A correlation in the repulsive lattice gas on the checkerboard lattice

The infinite checkerboard lattice has sites A and B in each cell (x,y). The bonds are A–A(1,0), A–B, A–B(1,0), A–B(0,−1), A–B(1,−1), B–B(0,1) and their translates, where a bare letter means cell 0. Each site holds n = 0 or 1 particles. The Boltzmann weight has a factor (1/2)^(nᵢnⱼ) for each bond and 4^nᵢ for each site. Bound ⟨nᵢnⱼ⟩ on sites A and A(1,0), averaged over the lattice's symmetries, in any periodic Gibbs state.

Bounds are rounded outwards (lower ones down, upper ones up), and the gaps between them come from the printed numbers.

Averaging over lattice symmetries keeps a state Gibbs. In a Gibbs state any finite set of free sites has Boltzmann probabilities given its boundary (the Dobrushin–Lanford–Ruelle equations), but the boundary's distribution is unknown. So any quantity's average lies between its least and greatest conditional mean, and terms that average to zero by symmetry may be added to it first. The tables give these conditional means, with one boundary state for each distinct row of means, and in each ⟨X⟩ is the wanted average.

Let site 0 = A be free, with the boundary 1 = A(1,0), 2 = A(−1,0), 3 = B, 4 = B(1,0), 5 = B(0,−1), 6 = B(1,−1). Take X = (n₀n₁ + n₀n₂)/2, Y = (n₁ + n₂)/2, V = (n₃ + n₄ + n₅ + n₆)/4 and W = (n₃n₅ + n₄n₆)/2. By symmetry ⟨Y⟩ = ⟨V⟩ and ⟨X⟩ = ⟨W⟩.
boundary | odds 0:1 | X | Y | V | W | X − (X − W) | X − (2/5)(Y − V) + (1/5)(X − W)
000000 | 1:4 | 0 | 0 | 0 | 0 | 0 | 0
000001 | 1:2 | 0 | 0 | 1/4 | 0 | 0 | 0.100
000011 | 1:1 | 0 | 0 | 1/2 | 0 | 0 | 1/5
000101 | 1:1 | 0 | 0 | 1/2 | 1/2 | 0.500 | 0.100
000111 | 2:1 | 0 | 0 | 3/4 | 1/2 | 0.500 | 1/5
001111 | 4:1 | 0 | 0 | 1 | 1 | 1.000 | 1/5
010000 | 1:2 | 1/3 | 1/2 | 0 | 0 | 0 | 1/5
010001 | 1:1 | 1/4 | 1/2 | 1/4 | 0 | 0 | 1/5
010011 | 2:1 | 1/6 | 1/2 | 1/2 | 0 | 0 | 1/5
010101 | 2:1 | 1/6 | 1/2 | 1/2 | 1/2 | 0.500 | 0.100
010111 | 4:1 | 1/10 | 1/2 | 3/4 | 1/2 | 0.500 | 0.120
011111 | 8:1 | 1/18 | 1/2 | 1 | 1 | 1.000 | 0.067
110000 | 1:1 | 1/2 | 1 | 0 | 0 | 0 | 1/5
110001 | 2:1 | 1/3 | 1 | 1/4 | 0 | 0 | 0.100
110011 | 4:1 | 1/5 | 1 | 1/2 | 0 | 0 | 0.040
110101 | 4:1 | 1/5 | 1 | 1/2 | 1/2 | 0.500 | −0.060
110111 | 8:1 | 1/9 | 1 | 3/4 | 1/2 | 0.500 | −0.067
111111 | 16:1 | 1/17 | 1 | 1 | 1 | 1.000 | −0.129
X − (X − W) is least at 000000, 000001 and seven other rows, so ⟨X⟩ ≥ 0. X − (2/5)(Y − V) + (1/5)(X − W) is greatest at 000011, 000111 and five other rows, so ⟨X⟩ ≤ 1/5.

Let sites 0 = A and 1 = A(1,0) be free, with the boundary 2 = A(−1,0), 3 = B, 4 = B(1,0), 5 = B(0,−1), 6 = B(1,−1), 7 = A(2,0), 8 = B(2,0), 9 = B(2,−1). Take X = n₀n₁, Y = (n₀ + n₁)/2, V = (n₂ + n₃ + n₄ + n₅ + n₆ + n₇ + n₈ + n₉)/8 and W = n₄n₆. By symmetry ⟨Y⟩ = ⟨V⟩ and ⟨X⟩ = ⟨W⟩.
boundary | odds 00:01:10:11 | X | Y | V | W | X − (4/13)(Y − V) − (1/45)(X − W) | X − (16/47)(Y − V) + (2/37)(X − W)
00000000 | 1:4:4:8 | 8/17 | 12/17 | 0 | 0 | 0.243 | 0.256
00000001 | 1:2:4:4 | 4/11 | 7/11 | 1/8 | 0 | 0.198 | 0.209
00000011 | 1:1:4:2 | 1/4 | 9/16 | 1/4 | 0 | 0.148 | 0.157
00000111 | 2:1:8:2 | 2/13 | 1/2 | 3/8 | 0 | 0.112 | 0.120
00001000 | 1:2:2:2 | 2/7 | 4/7 | 1/8 | 0 | 0.142 | 0.149
00001001 | 1:1:2:1 | 1/5 | 1/2 | 1/4 | 0 | 0.119 | 0.126
00001011 | 2:1:4:1 | 1/8 | 7/16 | 3/8 | 0 | 0.103 | 0.110
00001111 | 4:1:8:1 | 1/14 | 11/28 | 1/2 | 0 | 421/4095 | 0.112
00010001 | 1:2:2:2 | 2/7 | 4/7 | 1/4 | 0 | 0.180 | 0.192
00010011 | 1:1:2:1 | 1/5 | 1/2 | 3/8 | 0 | 0.157 | 0.168
00010111 | 2:1:4:1 | 1/8 | 7/16 | 1/2 | 0 | 0.141 | 0.153
00011001 | 2:2:2:1 | 1/7 | 3/7 | 3/8 | 0 | 0.123 | 0.132
00011011 | 4:2:4:1 | 1/11 | 4/11 | 1/2 | 0 | 0.131 | 0.142
00011111 | 8:2:8:1 | 1/19 | 6/19 | 5/8 | 0 | 0.147 | 0.161
00101000 | 2:2:2:1 | 1/7 | 3/7 | 1/4 | 1 | 0.107 | 0.036
00101001 | 4:2:4:1 | 1/11 | 4/11 | 3/8 | 1 | 0.115 | 0.046
00101011 | 8:2:8:1 | 1/19 | 6/19 | 1/2 | 1 | 0.130 | 0.064
00101111 | 16:2:16:1 | 1/35 | 2/7 | 5/8 | 1 | 0.155 | 0.092
00111001 | 8:4:4:1 | 1/17 | 5/17 | 1/2 | 1 | 0.143 | 0.078
00111011 | 16:4:8:1 | 1/29 | 7/29 | 5/8 | 1 | 0.174 | 0.113
00111111 | 32:4:16:1 | 1/53 | 11/53 | 3/4 | 1 | 0.208 | 0.150
01010011 | 2:2:2:1 | 1/7 | 3/7 | 1/2 | 0 | 0.162 | 0.175
01010111 | 4:2:4:1 | 1/11 | 4/11 | 5/8 | 0 | 0.169 | 0.185
01011011 | 8:4:4:1 | 1/17 | 5/17 | 5/8 | 0 | 0.159 | 0.175
01011111 | 16:4:8:1 | 1/29 | 7/29 | 3/4 | 0 | 0.190 | 0.209
01111011 | 32:8:8:1 | 1/49 | 9/49 | 3/4 | 1 | 0.216 | 0.160
01111111 | 64:8:16:1 | 1/89 | 13/89 | 7/8 | 1 | 0.257 | 0.206
11010111 | 8:4:4:1 | 1/17 | 5/17 | 3/4 | 0 | 0.198 | 0.217
11011111 | 32:8:8:1 | 1/49 | 9/49 | 7/8 | 0 | 0.233 | 0.2569
11111111 | 128:16:16:1 | 1/161 | 17/161 | 1 | 1 | 0.303 | 0.2570
X − (4/13)(Y − V) − (1/45)(X − W) is least at 00001111, so ⟨X⟩ ≥ 421/4095. X − (16/47)(Y − V) + (2/37)(X − W) is greatest at 11111111, so ⟨X⟩ ≤ 0.2570.

Using every such identity gives a linear program for the boundary states' probabilities. Each row below adds one set of free sites, which replaces any that it contains. Gaps are relative to |⟨nᵢnⱼ⟩|, which is 0.148 at the last row's midpoint.
region added | unknowns | ⟨nᵢnⱼ⟩ ≥ | ⟨nᵢnⱼ⟩ ≤ | gap | time
each single site | 24 | 0.103 | 0.194 | 61% | 0.01 s
A, A(1,0) | 84 | 0.128 | 0.176 | 32% | 0.02 s
B(0,−1), A | 220 | 0.140 | 0.157 | 11% | 0.07 s
A, B, A(0,1) | 356 | 0.141 | 0.157 | 11% | 0.1 s
A, A(1,0), A(2,0) | 560 | 0.1446 | 0.1521 | 5.1% | 0.3 s
A, B, B(1,0), A(0,1) | 331 | 0.1446 | 0.1520 | 5.0% | 0.1 s
A, B, A(1,0), B(1,0), A(0,1) | 1,312 | 0.1457 | 0.1495 | 2.6% | 8 s
A, B, A(1,0), B(2,0), A(0,1), A(1,1) | 1,888 | 0.1458 | 0.1495 | 2.5% | 28 s
A, B, B(1,0), A(0,1), B(0,1), B(1,1), A(0,2) | 576 | 0.1458 | 0.1495 | 2.5% | 1 s

In row 4, the range is [0.006, 0.471] from one region and its own symmetries alone, [0.105, 0.243] with identities between single sites and [0.138, 0.158] with those between pairs. With the weight (1/2)^(nᵢnⱼ) changed to w^(nᵢnⱼ), row 4 gives [0.034, 0.056] at w = 1/5, [0.072, 0.092] at w = 1/3, [0.251, 0.261] at w = 2/3 and [0.385, 0.389] at w = 4/5.